Bounds on the charge gap of an acyclic C₉H₁₁ radical in the Pariser–Parr–Pople model

The molecule is C₉H₁₁, with the SMILES [CH2]C(C=C)=CC=CC=C. Its nine carbons, numbered in that order, have one π orbital each, and the eight bonds are 1–2–3–4, 5–6–7–8–9 and 2–5. The Hamiltonian is H = −t Σ hᵢⱼ + U Σ nᵢ↑nᵢ↓ + Σ Vᵢⱼ(nᵢ − 1)(nⱼ − 1), where hᵢⱼ = Σσ (c†ᵢσ cⱼσ + h.c.) hops along a bond. Here t = 2.4 eV and U = 11.26 eV. The geometry is idealized as flat, with bonds of 1.4 Å and 120° angles; 5–2–3–4, 3–2–5–6, 2–5–6–7, 5–6–7–8 and 6–7–8–9 are trans. The last sum has each pair of atoms once. At r Å apart, Vᵢⱼ is Ohno's form U/√(1 + (Ur/14.4)²) rounded to 0.01 eV, which at the shortest distances gives 7.59 eV at 1.40 Å, 5.25 eV at 2.425 Å and 4.68 eV at 2.80 Å.

E(N) is the lowest energy of this finite lattice model with N π electrons and any spin. We bound Δ = E(10) + E(8) − 2E(9), the model's ionization energy less its electron affinity.

Bounds are rounded outwards (lower ones down, upper ones up). Differences and percentages come from the printed numbers.

The Hückel levels are ±4.8000, ±3.8833, ±2.4000, ±1.4833 and 0 eV, so nine free electrons leave an open shell, with one in the orbital at 0 eV. Atom by atom, the frontier orbital is (0.50, 0, 0, 0, −0.50, 0, 0.50, 0, −0.50) at 0 eV. The interaction alone is least for occupations such as 111111110, 111111111 and 211111111, with 8, 9 and 10 electrons. The graph is bipartite, so particle–hole symmetry gives E(10) = E(8) + 11.26 eV.

energy | N = 8 | N = 9 | N = 10 | second difference
free electrons | −25.1332 | −25.1332 | −25.1332 | 0.0000
least interaction energy | 0 | 0 | 11.26 | 11.26
best determinant found (upper bounds) | −18.802 | −16.454 | −7.542 | 6.564
Lanczos vector (upper bounds) | −20.030 | −17.644 | −8.770 | 6.488

The Lanczos vectors have spins 0, 1/2 and 0. To prove Δ > 0, lower bounds on E(8) and E(10) must add up to more than 2×(−17.644) = −35.288 eV. For each N we minimize ⟨H⟩ over moments for which ⟨A†B⟩ is a positive semidefinite matrix and ⟨A†(Σnᵢ − N)⟩ = 0, and verify the dual solution in interval arithmetic. For N = 9 every multiplet has a member with total Sᶻ = ½, so that is fixed too. Rung 0 draws A and B from 1, cᵢσ, nᵢ, nᵢ↑nᵢ↓, cᵢ↑cᵢ↓ and the spins Sᵢ, and each later rung adds a family, all together with adjoints, spin-rotated images and i ↔ j.

rung | added | most moments | seconds | E(8) ≥ | E(9) ≥ | E(10) ≥ | Δ ≥ | Δ ≤
0 | – | 306 | 0.3 | −26.568 | −25.134 | −15.308 | −6.588 | 21.468
1 | nᵢ↓cᵢ↑ on the 9 atoms | 414 | 0.6 | −23.419 | −20.435 | −12.159 | −0.290 | 12.070
2 | c†ᵢσ cⱼσ′ and cᵢσ cⱼσ′ on the 8 bonds | 906 | 2.3 | −21.166 | −18.270 | −9.906 | 4.216 | 7.740
3 | Sᶻᵢcⱼ↑ + S⁻ᵢcⱼ↓ on the 8 bonds | 1210 | 3.8 | −20.914 | −18.095 | −9.654 | 4.720 | 7.390
4 | nᵢcⱼ↑ on the 8 bonds | 1682 | 11 | −20.649 | −17.945 | −9.389 | 5.250 | 7.090
5 | c†ⱼ↓cᵢ↑cᵢ↓ on the 8 bonds | 2314 | 27 | −20.511 | −17.892 | −9.251 | 5.526 | 6.984

Rung 2 is the first to prove Δ > 0. By the last, nine electrons are favoured over both 8 and 10 for every chemical potential between −17.644 + 20.511 = 2.867 and −9.251 + 17.644 = 8.393 eV. The last brackets on the three energies are 0.481, 0.248 and 0.481 eV wide, which makes that on Δ 1.458 eV wide, or 22% of the trial states' |Δ|.

Rung 5 gives these bounds when it is told less about the sector.

rung 5 with | E(8) ≥ | E(9) ≥ | E(10) ≥ | Δ ≥ | Δ ≤
no condition on Sᶻ | −20.511 | −17.987 | −9.251 | 5.526 | 7.174
only ⟨Σnᵢ⟩ = N | −20.511 | −17.988 | −9.251 | 5.526 | 7.176

These are some of the last rung's uncertified moments, with the trial states' in brackets.

moment | N = 8 | N = 9 | N = 10
⟨n₁⟩ | 0.798 (0.791) | 1.000 (1.000) | 1.202 (1.209)
⟨n₂⟩ | 0.964 (0.999) | 1.000 (1.000) | 1.036 (1.001)
⟨n₃⟩ | 1.026 (1.050) | 1.000 (1.000) | 0.974 (0.950)
⟨n₄⟩ | 0.860 (0.889) | 1.000 (1.000) | 1.140 (1.111)
⟨n₅⟩ | 0.814 (0.734) | 1.000 (1.000) | 1.186 (1.266)
⟨n₆⟩ | 0.991 (1.033) | 1.000 (1.000) | 1.009 (0.967)
⟨n₇⟩ | 0.793 (0.739) | 1.000 (1.000) | 1.207 (1.262)
Σ⟨nᵢ↑nᵢ↓⟩ | 1.218 (1.337) | 1.478 (1.514) | 2.219 (2.337)

For the plain Hubbard model on the same graph, in units of t, rung 5 gives:

model | E(8) | E(9) | E(10) | Δ ≥ | trial Δ | Δ ≤
Hubbard, U = 1t | [−8.873, −8.847] | [−8.503, −8.479] | [−7.873, −7.847] | 0.212 | 0.264 | 0.312
Hubbard, U = 2t | [−7.665, −7.573] | [−6.949, −6.877] | [−5.665, −5.573] | 0.424 | 0.608 | 0.752
Hubbard, U = 4t | [−6.085, −5.853] | [−4.847, −4.698] | [−2.085, −1.853] | 1.226 | 1.690 | 1.988